Error bounds on the occupation of π₅ in 3-chloropyridine

3-Chloropyridine, C₅H₄ClN, is the planar ring N–CH–C(Cl)–CH–CH–CH, numbered 1 to 6 in that order, with Cl7 on C3. The ring atoms lie on a circle in the yz plane, with z pointing from its centre to N1 and numbers increasing from +z towards +y, and outside bonds are radial. It has N1–C2 = 1.33, C2–C3 = 1.40, C3–C4 = 1.40, C4–C5 = 1.40, C5–C6 = 1.40, C6–N1 = 1.33, C3–Cl7 = 1.74 and C–H = 1.09 Å. Ĥ is the Coulomb Hamiltonian of 8 π electrons (50 more are frozen) in 7 orbitals: π₁² π₂² π₃² π₄² of Hartree–Fock (RHF) in cc-pVDZ, and the 3 virtual π combinations closest to the STO-3G space. Its rounded integrals define a finite-basis problem, not the continuum one. Energies are in mEh, with totals counted from E(RHF) = −705.631 Eh. The Fock levels are π₁ −569 (21% on C3), π₂ −493 (65% on Cl7), π₃ −388 (35% on C4), π₄ −347 (24% each on C3 and C6), π₅ 196 (35% on C4), π₆ 207 (32% on C2) and π₇ 429 (18% each on C5 and C6). Percentages are uncertified weights of orbitals on atoms and, below, of vectors in excitations i → a of the RHF determinant (only the largest are listed).

ψ is the lowest of 490 ¹A′ states (in Cs), and A is the occupation of π₅, the number of electrons in that orbital. Operators are projected on these states. Enclose ⟨A⟩ in ψ from the means E, a and standard deviations σ, Δ of Ĥ, A in trial states φ: configuration interaction truncated by excitation rank. A sharp floor under the second level may be used. Bounds are rounded outwards. Widths are taken from the printed bounds; other table entries, intermediate steps and diagnostics use unrounded values.

As an exception, ratios quoted in the text come from the printed numbers. Bounds on sin θ are rounded up, and the worst-case cos θ down.

The one-electron matrix of A has the rounded eigenvalues 0 (×6), 1. Filling the unrounded ones from either end with 4 pairs gives A₋ = 0 ≤ A ≤ A₊ = 2. The determinant is an eigenstate of A, with Δ = 0, and its σ² = 235² is 15% π₃ π₄ → π₅ π₆, 10% π₃² → π₅² and 8.6% π₄² → π₆². The second ¹A′ level (39% π₄ → π₅), rounded down, is β = 167. A verified Cholesky factorization of Ĥ − β plus a rank-one term proves that only ψ lies below it (this step needs the whole matrix, and is not timed below).

Write ψ = φ cos θ + χ sin θ, with χ ⊥ φ. Any admixture of levels above β adds to the spread of φ's energy, so (Temple, Eckart) tan θ ≤ σ/(β − E), which for CISD is 78.32/(167 + 66.8): at worst, sin θ = 0.318 and cos θ = 0.9480. If B ⪰ 0 has mean b in φ, Cauchy–Schwarz gives ⟨B⟩ ≥ ⟨ψ|B|φ⟩²/b ≥ (b cos θ − Δ sin θ)²/b for a positive bracket (Weinhold). Here a = 0.071 and Δ = 0.3220. For B = A the bracket is 0.071×0.9480 − 0.3220×0.318 = −0.035, which adds nothing to A₋. For B = 2 − A the bracket is 1.929×0.9480 − 0.3220×0.318 = 1.726, so ⟨A⟩ ≤ 2 − 1.726²/1.929 ≈ 0.46.

The same steps for each trial state, with the milliseconds taken to find it, give:
φ | dimension | ms | E | σ | a | Δ | sin θ ≤ | lower | upper
RHF | 1 | <0.1 | 0.0 | 235 | 0.000 | 0 | 0.816 | A₋ | 1.33
CISD | 91 | 0.5 | −66.8 | 78.3 | 0.071 | 0.322 | 0.318 | A₋ | 0.46
CISDT | 255 | 3 | −67.9 | 71.1 | 0.074 | 0.328 | 0.290 | A₋ | 0.42
CISDTQ | 420 | 9 | −71.3 | 9.74 | 0.085 | 0.351 | 0.0409 | 0.058 | 0.117
CISDTQ5 | 480 | 12 | −71.3 | 9.46 | 0.085 | 0.351 | 0.0397 | 0.059 | 0.116

The width at CISDTQ5 is 67% of 0.0849, the distance from RHF's 0 to the uncertified true 0.0849.

Diagonalization (uncertified) gives E₀ = −71.32 and ⟨A⟩ = 0.0849, and locates the slack. For some of the trial states, the table compares the bound on sin θ that an exact E₀ would allow with the true value, and then shows what the error χ is made of and how much it changes ⟨A⟩:
φ | E − E₀ | Eckart's √((E − E₀)/(β − E₀)) | true sin θ | χ | cosine of χ and (A − a)φ | linear term, sin 2θ ⟨χ, Aφ⟩ | ⟨A⟩ − a
CISD | 4.5 | 0.14 | 0.062 | 63% quadruples | 0.23 | 0.0093 | 0.014
CISDT | 3.5 | 0.13 | 0.052 | 90% quadruples | 0.21 | 0.0070 | 0.011
CISDTQ | 0.038 | 0.013 | 0.0039 | 90% 6-fold excitations | 0.051 | 0.00014 | 0.00017
CISDTQ5 | 0.035 | 0.013 | 0.0038 | 98% 6-fold excitations | 0.050 | 0.00013 | 0.00016

At CISDT, the bound on sin θ is 5.6 times the truth: it allows for an error only 238 above E₀, while the root-mean-square excitation is 1370. For CISDT, (A − a)φ is 94% doubles and χ mainly quadruples, and taking the two as parallel overstates the linear term 4.8-fold.

With CISDTQ5's sin θ ≤ 0.0397, other observables are bounded too:
observable | range | RHF | a | Δ | lower | upper
kinetic energy, ½Σp² over the 8 active electrons (in Eh) | [10.22, 18.2] | 11.08 | 11.28 | 0.841 | 11.21 | 11.36
quadrupole moment Θ_xx, ½Σq(3x² − r²) over all charges q, about the centre of nuclear charge (in ea₀²) | [−20.3, 18.1] | −3.22 | −3.03 | 3.77 | −3.36 | −2.69